Slowest relaxation of a stirred mixture of 4 species

N particles react by
2A ⇌ 2B, k = 2 forward, 2 back
A + C ⇌ B + C, k = 2 forward, 2 back
A + C ⇌ B + D, k = 3 forward, 9 back
A + D ⇌ B + D, k = 1 forward, 1 back
2C ⇌ C + D, k = 2 forward, 6 back
2C ⇌ 2D, k = 3 forward, 27 back
at rates k·nn′/N, or k·n(n − 1)/N for like reactants. Bound the master equation's least nonzero decay rate Δ, over all compositions, as N → ∞.

All bounds are rounded outwards (lower ones down, upper ones up). The percentage width comes from the printed bounds.

Write dp/dt = −Hp/N. Detailed balance holds at A:B:C:D = 3:3:3:1, so H is similar to a sum of positive terms hᵢⱼ, one for each pair of particles. It conserves n(C) + n(D). Two particles: H = [[4,−4], [−4,4]] on AA,BB; H = [[5,0,−2,−9], [0,1,0,−1], [−2,0,2,0], [−3,−1,0,10]] on AC,AD,BC,BD; H = [[10,−6,−54], [−4,6,0], [−6,0,54]] on CC,CD,DD; and H = 0 on any other pair. So a pair term has norm at most 60.476.

Upper bounds. The fractions obey a′ = −4a² − 5ac − ad + 4b² + 2bc + 10bd, b′ = 4a² + 5ac + ad − 4b² − 2bc − 10bd, c′ = −3ac + 9bd − 8c² + 6cd + 54d², d′ = 3ac − 9bd + 8c² − 6cd − 54d². Near an equilibrium, linear observables are eigenfunctions up to an error of order 1/√N, so each nonzero eigenvalue x of the linearized dynamics is at least Δ. Among the species present, its matrix is minus the Jacobian. For absent species it is instead minus the rate matrix of one such particle in that background, which counts as lost when a reaction leaves two of them. A search for equilibria with low x gave these examples. By composition A:B:C:D,
1:1:0:0 has [[8,−8,0,0], [−8,8,0,0], [0,0,3,−9], [0,0,−3,9]]/2, x²(x − 6)(x − 8) = 0, so Δ ≤ 6.
0:0:3:1 has [[8,−8,0,0], [−8,8,0,0], [0,0,21,−63], [0,0,−21,63]]/2, x²(x − 8)(x − 42) = 0, so Δ ≤ 8.
18:18:3:1 has [[160,−160,54,−162], [−160,160,−54,162], [9,−9,96,−288], [−9,9,−96,288]]/40, x²(100x² − 1760x + 7437) = 0, so Δ ≤ (88 − √307)/10 ≤ 7.048.
3:3:3:1 has [[40,−40,9,−27], [−40,40,−9,27], [9,−9,51,−153], [−9,9,−51,153]]/10, x²(25x² − 710x + 3918) = 0, so Δ ≤ (71 − √1123)/5 ≤ 7.498.
3:3:6:2 has [[56,−56,9,−27], [−56,56,−9,27], [18,−18,93,−279], [−18,18,−93,279]]/14, x²(49x² − 1694x + 10092) = 0, so Δ ≤ (121 − √4549)/7 ≤ 7.651.

Lower bounds. H² sums products of pair terms that coincide (≥ 0), share one particle (T) or are disjoint (R ≥ 0). If T + tR ≥ κH for n particles and some fixed t, averaging over the n-subsets of N particles gives T + tR(n − 3)/(N − 3) ≥ κH(N − 2)/(n − 2). For large N the left side is at most H², so Δ ≥ κ/(n − 2). For n = 3, κ is the least generalized eigenvalue away from the zero mode. On the classes of connected states on which H acts, leaving out repeated spectra:
AAA,ABB: H = [[12,−4], [−12,4]], T = [[96,−32], [−96,32]], κ = 8
AAC,AAD,ABC,ABD,BBC,BBD: H = [[14,0,−2,−9,−4,0], [0,6,0,−1,0,−4], [−4,0,7,0,−4,−18], [−6,−2,0,11,0,−2], [−4,0,−2,0,8,0], [0,−4,−3,−1,0,24]], T = [[130,0,−20,−90,−48,54], [0,18,12,−2,0,−86], [−40,72,55,27,−16,−288], [−60,−4,9,49,24,−40], [−48,0,−8,36,40,0], [18,−86,−48,−20,0,360]], 63κ⁵ − 1820κ⁴ + 15136κ³ − 31624κ² − 26404κ + 48816 = 0, κ = −1.237
ACC,ACD,ADD,BCC,BCD,BDD: H = [[20,−6,−54,−4,−9,0], [−4,12,0,0,−3,−18], [−6,0,56,0,0,−2], [−4,0,0,14,−6,−54], [−6,−3,0,−4,18,0], [0,−3,−2,−6,0,74]], T = [[258,−78,−648,−72,−165,432], [−52,113,18,136,−29,−1278], [−72,3,220,36,54,−238], [−72,204,324,96,−78,−1296], [−110,−29,324,−52,215,18], [48,−213,−238,−144,3,2362]], κ = −6.382
CCC,CCD,CDD,DDD: H = [[30,−12,−54,0], [−12,22,−12,−162], [−18,−4,66,0], [0,−6,0,162]], T = [[672,−216,−1584,1944], [−216,1080,−432,−19440], [−528,−144,2016,0], [72,−720,0,17496]], 7κ³ − 1088κ² + 39060κ − 376704 = 0, κ = 16.17
That proves nothing.
For n = 4, t = 1, κ is the least generalized eigenvalue away from the zero mode. On the classes of connected states on which H acts:
AAAA,AABB,BBBB: H = [[24,−4,0], [−24,8,−24], [0,−4,24]], T + R = [[480,−96,96], [−576,192,−576], [96,−96,480]], (κ − 16)(κ − 24) = 0, κ = 16
AAAB,ABBB: H = [[12,−12], [−12,12]], T + R = [[192,−192], [−192,192]], κ = 16
the 8 states connected to AAAC: κ = 2.771
the 9 states connected to AACC: κ = −0.7802
the 8 states connected to ACCC: κ = 5.263
CCCC,CCCD,CCDD,CDDD,DDDD: H = [[60,−18,−54,0,0], [−24,48,−24,−162,0], [−36,−12,88,−18,−324], [0,−18,−4,180,0], [0,0,−6,0,324]], T + R = [[3288,−1008,−4104,3888,17496], [−1344,4416,−1152,−26136,7776], [−2736,−576,8064,−3240,−112752], [576,−2904,−720,25488,0], [216,72,−2088,0,87480]], κ = 41.81
That proves nothing.

Lower bounds on Δ as n grows. Knabe's version uses only the n-particle gap ε and the pair term's norm, and the other columns are κ/(n − 2):
n | largest matrix | gap ε of H ≥ | Knabe (ε − 60.476)/(n − 2) | t = 0 | t = 1 | t = 100 | seconds
3 | 6 | 5.231 | none | fails (≈ −6.4) | fails (≈ −6.4) | fails (≈ −6.4) | 0.02
4 | 9 | 9.799 | none | fails (≈ −0.58) | fails (≈ −0.39) | 0.633 | 0.04
5 | 12 | 13.22 | none | 1.30 | 1.83 | 2.80 | 0.07
7 | 20 | 19.96 | none | 2.99 | 3.23 | 3.35 | 0.1
10 | 36 | 30.04 | none | 3.18 | 3.29 | 3.35 | 0.2
15 | 72 | 46.82 | none | 3.26 | 3.31 | 3.35 | 0.3
25 | 182 | 80.37 | 0.864 | 3.30 | 3.33 | 3.35 | 2

So 3.35 ≤ Δ ≤ 6, a width of 44% of the upper bound. A worst state (uncertified) at n = 25, t = 100 has mean composition 48:48:2:2%, against 50:50:0:0% for the best equilibrium above.